Free energy of the Ising model with couplings of both signs on the bilayer Lieb lattice with two types of bond

The infinite bilayer Lieb lattice has sites A to F in each cell (x,y). With a bare letter meaning cell 0, the bonds of type 1 are the translates of A–B, A–C, A–C(−1,0), A–E, A–E(0,−1), B–D, B–D(−1,0), B–F and B–F(0,−1); those of type 2 are the translates of C–D and E–F. Each site has a spin + or −, and δᵢⱼ is 1 for equal spins and 0 otherwise. The Boltzmann weight has a factor 4^δᵢⱼ for each bond of type 1 and (2/3)^δᵢⱼ for each bond of type 2. Up to a shift of the energy's zero, that is H = −ΣJσᵢσⱼ with βJ₁ = 0.693 and βJ₂ = −0.203. Z sums these weights on a box of N sites with free boundaries. Bound p = lim (ln Z)/N, which is −βf per site.

Bounds are rounded outwards (lower ones down, upper ones up), and the gaps between them come from the printed numbers.

Give the states +, − independent probabilities (1/215, 214/215) on A and B; (1/12, 11/12) on C, D, E and F. By Gibbs–Bogoliubov, p is at least any state's entropy plus its mean log weight, here 0.201097 + 1.382178 ln 4 + 0.282407 ln(2/3), so p ≥ 2.0026.

Order the sites by y, then x, then letter, and write the weight as a product of one factor W per site, which depends on that site and on a few earlier ones, its shield. Summing over the last site turns its W into a number R(shield), and so on backwards, so each site multiplies Z by between min R and max R. Moving a positive factor from some sites in one W to their translates in another leaves p unchanged, and can make R more even. Each site is numbered 0, and its shield 1, 2, … is the first k of its list, but always includes those before the semicolon, with which it interacts.
A: C(−1,0), E(0,−1); D(−1,0), F(0,−1), E(1,−1), F(1,−1), E(−1,0), E(2,−1), F(−1,0), F(2,−1)
B: A, D(−1,0), F(0,−1); F(1,−1), E(1,−1), F(−1,0), F(2,−1), E(−1,0), E(2,−1), F(−2,0)
C: A; E(1,−1), B, F(1,−1), E(2,−1), F(2,−1), E(3,−1), F(3,−1), E(−1,0), E(4,−1)
D: C, B; F(1,−1), E(1,−1), F(2,−1), E(2,−1), F(3,−1), E(3,−1), A, F(−1,0)
E: A; B, E(−1,0), F(−1,0), E(−2,0), C, E(1,−1), F(−2,0), D, F(1,−1)
F: E, B; F(−1,0), E(−1,0), F(−2,0), D, F(1,−1), E(−2,0), C, E(1,−1)
Shield states are listed up to reversing all spins.

With nothing moved, only the sites that interact with site 0 matter.
A: W = 4^(δ₀₁ + δ₀₂), so R(++) = 16 + 1 = 17, R(+−) = 2×4 = 8.
B: W = 4^(δ₀₁ + δ₀₂ + δ₀₃), so R(+++) = 64 + 1 = 65, R(++−) = R(+−+) = R(+−−) = 16 + 4 = 20.
C: W = 4^δ₀₁, and R = 4 + 1 = 5 always.
D: W = 4^δ₀₂ · (2/3)^δ₀₁, so R(++) = 8/3 + 1 = 11/3, R(+−) = 2/3 + 4 = 14/3.
E: W = 4^δ₀₁, and R = 4 + 1 = 5 always.
F: W = 4^δ₀₂ · (2/3)^δ₀₁, so R(++) = 8/3 + 1 = 11/3, R(+−) = 2/3 + 4 = 14/3.
Hence 8 × 20 × 5 × 11/3 × 5 × 11/3 ≤ e^(6p) ≤ 17 × 65 × 5 × 14/3 × 5 × 14/3, and 1.815 ≤ p ≤ 2.218.

At k = 2, move factors from 1,2 of A to 0,2 of C; 1,2 of E to 1,0 of B and 1,2 of F to 0,2 of E.
A: W = 4^(δ₀₁ + δ₀₂) · (1/2)^δ₁₂, so R(++) = 8 + 1/2 = 17/2, R(+−) = 2×4 = 8.
B: W = 4^(δ₀₁ + δ₀₂ + δ₀₃) · (5/6)^δ₀₁, so R(+++) = 160/3 + 1 = 163/3, R(++−) = R(+−+) = 40/3 + 4 = 52/3, R(+−−) = 10/3 + 16 = 58/3.
C: W = 4^δ₀₁ · 2^δ₀₂, so R(++) = 8 + 1 = 9, R(+−) = 4 + 2 = 6.
D: W = 4^δ₀₂ · (2/3)^δ₀₁, so R(++) = 8/3 + 1 = 11/3, R(+−) = 2/3 + 4 = 14/3.
E: W = 4^δ₀₁ · (6/5)^δ₁₂ · (3/4)^δ₀₂, so R(++) = 18/5 + 6/5 = 24/5, R(+−) = 4 + 3/4 = 19/4.
F: W = 4^δ₀₂ · (2/3)^δ₀₁ · (4/3)^δ₁₂, so R(++) = 32/9 + 4/3 = 44/9, R(+−) = 2/3 + 4 = 14/3.
Hence 8 × 52/3 × 6 × 11/3 × 19/4 × 14/3 ≤ e^(6p) ≤ 17/2 × 163/3 × 9 × 14/3 × 24/5 × 44/9, and 1.853 ≤ p ≤ 2.172.

At k = 4, move factors from 1,2 of A to 0,2 of C; 1,3 of A to 1,0 of D; 1,2 of B to 0,3 of A; 1,3 of B to 0,4 of A; 2,3 of B to 0,3 of D; 2,3 of D to 0,4 of B; 1,2 of E to 1,0 of B and 1,2 of F to 0,2 of E.
A: W = 4^(δ₀₁ + δ₀₂) · (1/2)^δ₁₂ · (2/3)^δ₁₃ · (5/3)^(δ₀₃ + δ₀₄), so R(++++) = 400/27 + 1/3 = 409/27, R(+++−) = 85/9, R(++−+) = 85/6, R(++−−) = 169/18, R(+−++) = 272/27, R(+−+−) = 2×40/9 = 80/9, R(+−−+) = 40/3, R(+−−−) = 136/9.
B: W = 4^(δ₀₁ + δ₀₂ + δ₀₃) · (3/5)^(δ₁₂ + δ₁₃ + δ₂₃) · (4/3)^δ₀₄ · (5/6)^δ₀₁, so R(++++) = 384/25 + 27/125 = 1947/125, R(+++−) = 288/25 + 36/125 = 1476/125, R(++−+) = R(+−++) = 32/3 + 12/5 = 196/15, R(++−−) = R(+−+−) = 8 + 16/5 = 56/5, R(+−−+) = 8/3 + 48/5 = 184/15, R(+−−−) = 2 + 64/5 = 74/5.
C: W = 4^δ₀₁ · 2^δ₀₂, so R(+−++) = R(+−+−) = R(+−−+) = R(+−−−) = 4 + 2 = 6, and otherwise R = 9.
D: W = 4^δ₀₂ · (5/3)^δ₀₃ · (3/4)^δ₂₃, so R(++−+) = R(++−−) = R(+−++) = R(+−+−) = 4 + 5/3 = 17/3, and otherwise R = 23/4.
E: W = 4^δ₀₁ · (6/5)^δ₁₂ · (3/4)^δ₀₂, so R(+−++) = R(+−+−) = R(+−−+) = R(+−−−) = 4 + 3/4 = 19/4, and otherwise R = 24/5.
F: W = 4^δ₀₂ · (2/3)^δ₀₁ · (4/3)^δ₁₂, so R(+−++) = R(+−+−) = R(+−−+) = R(+−−−) = 2/3 + 4 = 14/3, and otherwise R = 44/9.
Hence 80/9 × 56/5 × 6 × 17/3 × 19/4 × 14/3 ≤ e^(6p) ≤ 409/27 × 1947/125 × 9 × 23/4 × 24/5 × 44/9, and 1.870 ≤ p ≤ 2.095.

Next, arbitrary moved factors are optimized for each side separately, the lower one by a local search, which tries breaking the symmetry only up to k = 8. The upper bound is then the Markov entropy decomposition, which replaces the entropy per site by that of a site given its shield. Gaps are relative to Δ = p − 1.6653, the gain over uniformly random states, which is 0.351 at the midpoint of the best bounds.
k | shield states | p ≥ | p ≤ | gap/Δ | time
1 | 12 | 2.007 | 2.218 | 60% | 0.1 s
2 | 14 | 2.009 | 2.169 | 46% | 0.1 s
3 | 24 | 2.011 | 2.093 | 23% | 0.1 s
4 | 48 | 2.012 | 2.044 | 9.1% | 0.2 s
6 | 192 | 2.013 | 2.028 | 4.3% | 0.4 s
8 | 768 | 2.013 | 2.025 | 3.4% | 2 s
10 | 3,072 | 2.0134 | 2.0192 | 1.7% | 9 s

The table's best lower bound uses factors that break the symmetry as the product state does. The symmetric ones found give only 1.983. The Bethe approximation, 2.0156, is not excluded by the bounds. At k = 6, the upper bound is 2.218 with nothing moved, no better with one-site factors, 2.032 with pairs, no better with triples and 2.028 with four-site factors, as with all factors.

The local distribution that attains the k = 10 upper bound has, uncertified, ⟨δᵢⱼ⟩ = 0.872 on type 1 and ⟨δᵢⱼ⟩ = 0.738 on type 2, against 0.921 and 0.847 in the product state. With the weight (2/3)^(δᵢⱼ) changed to w^(δᵢⱼ), w = 1/2 gives p ≤ 1.9556 and w = 8/9 gives p ≤ 2.0946. As p is convex in ln w, with slope (1/3)⟨δᵢⱼ⟩ on type 2, chords to p ≥ 2.0134 prove 0.60 ≤ ⟨δᵢⱼ⟩ ≤ 0.85, averaged over bonds of type 2.